Weighted clusters for the spin-1/2 XXZ model on the J₁–J₂ diamond lattice, J = (−1, −0.5), Δ = −4

Spins 1/2 sit on the infinite J₁–J₂ diamond lattice. Its 3D cell has two sites (A1, A2), and A2(1,0,0) is A2 shifted by (1,0,0) cells. Each cell's 16 bonds form two symmetry classes:
class 1, J₁ = −1: A1–A2, A1–A2(1,0,0), A1–A2(0,1,0), A1–A2(0,0,−1) (first neighbours, making a connected net)
class 2, J₂ = −0.5: A1–A1(1,0,0), A1–A1(0,1,0), A1–A1(0,0,1), A1–A1(1,−1,0), A1–A1(1,0,1), A1–A1(0,1,1), A2–A2(1,0,0), A2–A2(0,1,0), A2–A2(0,0,1), A2–A2(1,−1,0), A2–A2(1,0,1), A2–A2(0,1,1) (second neighbours, making separate nets)
H = Σ J (SˣᵢSˣⱼ + SʸᵢSʸⱼ + Δ SᶻᵢSᶻⱼ) counts each bond once, with Δ = −4 and ħ = 1. Bound the ground-state energy per site, e.

Bounds are rounded outwards (lower ones down, upper ones up), and a tiny safety margin can shift even round values. Gaps and percentages come from the printed numbers.

Let t₁, t₂ be the means of ⟨SˣSˣ + SʸSʸ⟩ over each class and z₁, z₂ those of ⟨SᶻSᶻ⟩ over each class. Then e = −2t₁ − 3t₂ + 8z₁ + 12z₂. One bond splits by its total Sᶻ, with levels −1.5, −0.5, 1 in class 1; −0.75, −0.25, 0.5 in class 2. Term by term, e ≥ −2 × 1.5 − 6 × 0.75 = −7.5000.

Any state bounds e from above. These repeat a unit along the given cell vectors, perhaps with commuting or disjoint gates on top, so that interval arithmetic can evaluate them on the infinite lattice.
optimized unit | repeated by | e ≤
two unentangled spins | (1,0,0) (0,1,0) (0,0,1) | −1.25 + 10⁻⁶
two spins with 16 commuting gates exp(−iθSᶻSᶻ), one a bond, in local axes | (1,0,0) (0,1,0) (0,0,1) | −1.6327
one 14-site cluster | (2,−1,0) (1,0,2) (0,2,1) | −1.4951
one 16-site cluster joined by four 4-site gates | (2,0,0) (1,0,2) (1,−2,0) | −1.5911

For Anderson's cluster bound, spread one cell's total couplings, −4 for t₁, −6 for t₂, 16 for z₁ and 24 for z₂, over the matching terms in a cluster, to make an operator W. Averaged over its symmetry copies, ⟨W⟩ = 2e in the ground state, so e ≥ λ/2 for its lowest eigenvalue λ. The weights can be tuned, and other terms added with weights that cancel over equivalent places, since neither changes that average. These are six of 50 clusters tried with tuned weights, each the best trade-off of bound and simplicity in its size range, except V, picked as a weaker contrast:
I, A1 with four of its 16 neighbours: A1, A2, A2(1,0,0), A2(0,1,0), A2(0,0,−1)
II, a triangle with four of its 30 neighbours: A1, A2, A1(0,0,1), A1(−1,0,0), A1(0,−1,0), A1(1,0,1), A1(0,1,1)
III, a triangle with six of its 30 neighbours: A1, A2, A1(0,0,1), A1(−1,0,0), A1(0,−1,0), A2(1,0,0), A2(0,1,0), A2(1,0,1), A2(0,1,1)
IV, a triangle with eight of its 30 neighbours: A1, A2, A1(0,0,1), A1(−1,0,0), A1(0,−1,0), A2(0,0,1), A2(0,0,−1), A2(1,0,0), A2(0,1,0), A2(1,0,1), A2(0,1,1)
V, a class-2 triangle with nine of its 31 neighbours: A1, A1(1,0,0), A1(0,0,−1), A2(1,0,0), A2(0,0,−1), A2(1,0,−1), A2(0,1,0), A2(1,1,0), A2(0,1,−1), A1(1,−1,0), A1(0,−1,−1), A1(1,−1,−1)
VI, a triangle with ten of its 30 neighbours and one further site: A1, A2, A1(0,0,1), A2(1,0,0), A2(0,1,0), A2(1,0,1), A2(0,1,1), A2(1,1,1), A2(0,0,1), A2(0,0,−1), A1(−1,0,0), A1(0,−1,0), A2(1,−1,0), A2(−1,1,0)

The table has certified lower bounds on e, with the number of free weights in brackets. The gap is from a row's best bound to the best trial state's energy, relative to that energy's magnitude, 1.6327.
cluster | sites | bonds by class | equal weights | tuned weights | added pair terms | added four-site terms | gap | seconds
I | 5 | 4+6 | −2.5001 | none free | none free | none free | 53% | <0.1
II | 7 | 4+11 | −2.5652 | −2.2939 (10) | none free | −2.2646 (26) | 39% | 0.3
III | 9 | 8+14 | −2.4234 | −2.1256 (14) | −2.1250 (16) | −2.1081 (135) | 29% | 2
IV | 11 | 10+20 | −2.2740 | −1.9485 (20) | −1.9301 (26) | not run | 18% | 4
V | 12 | 12+24 | −2.3787 | −2.2133 (6) | −2.1992 (8) | −2.1608 (127) | 32% | 32
VI | 14 | 12+30 | −2.3301 | −1.8820 (28) | −1.8579 (52) | not run | 14% | 51
On VI, tuned weights close 64% of the gap from −2.3301 and added pair terms 3.5%. The 11 sites of IV beat the 12 of V by 0.2307.

Number the sites of III from 1 to 9. Each row's terms share its weight evenly.
for | terms | equal weight | mean in a ground state of that W | tuned weight
t₁ | 1–2, 2–3 | −1 | 0.242 | −1.04
t₁ | 1–6, 1–7, 3–8, 3–9 | −2 | 0.242 | −0.85
t₁ | 2–4, 2–5 | −1 | 0.269 | −2.11
t₂ | 1–3 | −3/7 | 0.229 | 0.17
t₂ | 1–4, 1–5, 3–4, 3–5 | −12/7 | 0.258 | 0.76
t₂ | 2–6, 2–7, 2–8, 2–9 | −12/7 | 0.218 | −9.12
t₂ | 4–5 | −3/7 | 0.310 | 0.22
t₂ | 6–7, 8–9 | −6/7 | 0.237 | 1.89
t₂ | 6–8, 7–9 | −6/7 | 0.293 | 0.08
z₁ | 1–2, 2–3 | 4 | −0.018 | 8.35
z₁ | 1–6, 1–7, 3–8, 3–9 | 8 | −0.070 | 0.48
z₁ | 2–4, 2–5 | 4 | −0.057 | 7.17
z₂ | 1–3 | 12/7 | −0.057 | 2.05
z₂ | 1–4, 1–5, 3–4, 3–5 | 48/7 | −0.048 | 7.78
z₂ | 2–6, 2–7, 2–8, 2–9 | 48/7 | −0.033 | 9.18
z₂ | 4–5 | 12/7 | −0.060 | 1.84
z₂ | 6–7, 8–9 | 24/7 | −0.079 | 2.84
z₂ | 6–8, 7–9 | 24/7 | −0.136 | 0.31
Equal weights let z₂ be −0.136 on 6–8 but −0.033 on the equivalent 2–6. Tuning gives these two terms the weights 0.16 and 2.3, and both means become −0.053 in a mixture of the tuned W's lowest states. For total Sᶻ = 1/2, 3/2, 5/2, 7/2, 9/2, W's lowest levels are −4.2525, −4.2522, −4.2267, −2.8917, 10.0000. With these rounded weights, interval Cholesky factorization proves W ≥ −4.2525, so e ≥ −2.1263. The table's −2.1256 comes from a separate certificate, with the weights tuned to seven decimals.

That optimum still tells apart operators that the lattice makes equivalent. Added terms equalize the set below, the best of up to four tried, using one of the two further free weights.
added terms | mean beforehand | weight
Sᶻ₁Sᶻ₈, Sᶻ₁Sᶻ₉, Sᶻ₃Sᶻ₆, Sᶻ₃Sᶻ₇ | 0.013 | 0.1439
Sᶻ₄Sᶻ₇, Sᶻ₄Sᶻ₉, Sᶻ₅Sᶻ₆, Sᶻ₅Sᶻ₈ | −0.006 | −0.1439
The 18 earlier weights are now −0.873, −0.9492, −2.1778, 0.157, 0.7511, −9.0628, 0.2285, 1.8654, 0.0608, 8.5546, 0.4696, 6.9758, 2.0544, 7.6604, 9.3145, 1.7919, 2.834, 0.3448. With this rounding, W ≥ −4.2500, so e ≥ −2.1250, a gain of 0.0013.

The best lower bound is the table's entry for VI with added pair terms, whose certificate isn't printed. So −1.8579 ≤ e ≤ −1.6327, which is 0.3827 to 0.6079 below the unentangled state's −1.25.
uncertified mean | optimum of cluster VI | best trial state | difference × coefficient in e
t₁ | 0.2344 | 0.2602 | −0.0516
t₂ | 0.2180 | 0.2256 | −0.0228
z₁ | −0.0421 | −0.0342 | 0.0632
z₂ | −0.0332 | −0.0135 | 0.2364
The last column adds up to 0.2252, which is cluster VI's gap.

Retuning cluster IV, without added terms, at other values of Δ gives these bounds, beside its uncertified means:
Δ | e ≥ | t₁ | t₂ | z₁ | z₂
−7 | −2.5803 | 0.20 | 0.21 | −0.04 | −0.05
−6 | −2.3612 | 0.21 | 0.22 | −0.04 | −0.04
−5 | −2.1497 | 0.22 | 0.22 | −0.04 | −0.04
−3 | −1.7680 | 0.25 | 0.26 | −0.03 | −0.03
−2 | −1.6219 | 0.27 | 0.27 | −0.03 | −0.03
0 | −1.3671 | 0.27 | 0.27 | −0.02 | −0.02
Used as a trial state at another Δ, the original ground state has energy e + (−2z₁ − 3z₂)(Δ + 4), which can't be below that row's bound. Since e ≤ −1.6327, Δ = 0 gives 2z₁ + 3z₂ ≤ (−1.3671 + 1.6327)/(−4) ≤ −0.066 and Δ = −7 gives 2z₁ + 3z₂ ≥ (−2.5803 + 1.6327)/3 ≥ −0.316.